Do 2sσ and 3dσ cross in NC¹²⁺?

An electron in ℝ³ has H = −½Δ − 7/r_A − 6/r_B in atomic units, with A and B fixed R apart. In ξ = (r_A+r_B)/R and η = (r_B−r_A)/R, the level 2sσ has axial angular momentum m = 0, one node in ξ and no node in η, and 3dσ has m = 0, no node in ξ and 2 nodes in η (the names are those of the united atom). Are their energies E(R) ever equal?

Bounds are rounded outwards (lower ones down, upper ones up). The column "apart by at least" and the percentage come from the printed bounds.

2sσ starts from charge 13's 2s as −169/8 + (1183/2)R². At large R, 2sσ becomes A's n = 2 parabolic state with n₁ = 1, n₂ = 0, at −49/8. There it is about −49/8 − 6/R + 18/(7R²).
3dσ starts from charge 13's 3d as −169/18 − (676/135)R². 1sσ, 2pσ and 3dσ never cross, so at large R they end at −49/2 (n = 1 on A), −18 (n = 1 on B) and −49/8 (n = 2 on A), 3dσ with parabolic numbers n₁ = 0, n₂ = 1. There it is about −49/8 − 6/R − 18/(7R²).
These series put 2sσ lower at small R and 3dσ lower at large R.

With E = −2p²/R², 2r_Ar_B(H−E) is the sum of X = −∂(ξ²−1)∂ + p²(ξ²−1) − 13Rξ on ξ > 1 and Y = −∂(1−η²)∂ + p²(1−η²) − Rη on |η| < 1. 2sσ pairs X's second eigenvalue α with Y's lowest β, and 3dσ the lowest with the third. As α + β grows with p and vanishes at the level, a level is above a trial energy exactly when its α + β > 0 there. On Laguerre and Legendre series, X and Y are diagonal plus a sum of squares. Dropping the squares beyond a cut gives exact floors under α and β, and zeroing the coefficients beyond it gives ceilings.
At R = 0.5 and p = 1.25, 2sσ has α ≤ −1.3 and β ≤ 1.0, so α + β ≤ −0.3; 3dσ has α ≥ −6.2 and β ≥ 6.7, so α + β ≥ 0.5. So 2sσ < −2(1.25/0.5)² < 3dσ.
At R = 0.8 and p = 2, 2sσ has α ≥ −1 and β ≥ 2, so α + β ≥ 1; 3dσ has α ≤ −8.3 and β ≤ 8.1, so α + β ≤ −0.2. So 3dσ < −2(2/0.8)² < 2sσ.
Hence they cross between 0.5 and 0.8. At 0.8, cuts at N Laguerre and L Legendre terms give:
N | L | 3dσ | 2sσ | apart by at least | time
3 | 4 | [−16.3, −12.8] | [−11.4, −11.2] | 1.4 | 5 ms
3 | 6 | [−13.05, −13.03] | [−11.26, −11.25] | 1.77 | 5 ms

Bisecting [0.5, 0.8], with cuts that enclose each level to 1/30 of their difference before rounding:
R | 2sσ | 3dσ | lower | N, L (each the larger of the two levels')
0.6 | [−12.44, −12.42] | [−11.96, −11.94] | 2sσ | 3, 5
0.7 | [−11.80, −11.78] | [−12.63, −12.60] | 3dσ | 3, 5
0.65 | [−12.10, −12.09] | [−12.31, −12.30] | 3dσ | 3, 6
0.62 | [−12.30, −12.28] | [−12.10, −12.09] | 2sσ | 3, 6
0.64 | [−12.159, −12.157] | [−12.237, −12.235] | 3dσ | 4, 7
0.63 | [−12.225, −12.223] | [−12.167, −12.166] | 2sσ | 4, 7
0.635 | [−12.191, −12.190] | [−12.202, −12.201] | 3dσ | 4, 7
0.632 | [−12.211, −12.210] | [−12.181, −12.180] | 2sσ | 4, 7
0.634 | [−12.1973, −12.1971] | [−12.1948, −12.1946] | 2sσ | 5, 7
A crossing lies in [0.634, 0.635], a range of 0.16%. The product RE falls as R grows, by the virial theorem, so the energy there is between 0.635×(−12.191)/0.634 ≥ −12.211 and 0.634×(−12.197)/0.635 ≤ −12.177, using long cuts for 2sσ's floor at 0.635 and its ceiling at 0.634.

There, uncertified, 2sσ has kinetic energy 8.01, ⟨ξ⟩ = 1.91 and ⟨η⟩ = 0.33 in its eigenfunctions of X and Y, and 3dσ has 16.60, 1.56 and −0.01, so the slopes differ by 8.59/0.634 ≈ 14. Both have m = 0, yet the non-crossing rule fails, because α is a further conserved quantity: about −1.43 for 2sσ and −7.24 for 3dσ.

Since RE falls, on a stretch [x, y] the difference 2sσ − 3dσ is at least (y × 2sσ's floor at y − x × 3dσ's ceiling at x)/y:
on [1.24, 1.5], (1.24×12.6 − 1.5×9.3)/1.5 ≥ 1.11;
on [1.05, 1.24], (1.05×13.1 − 1.24×9.8)/1.24 ≥ 1.29;
on [0.85, 1.05], (0.85×13.1 − 1.05×10.3)/1.05 ≥ 0.304;
on [0.8, 0.85], (0.8×13 − 0.85×11.1)/0.85 ≥ 1.13.
That excludes a crossing from 0.8 to 1.5.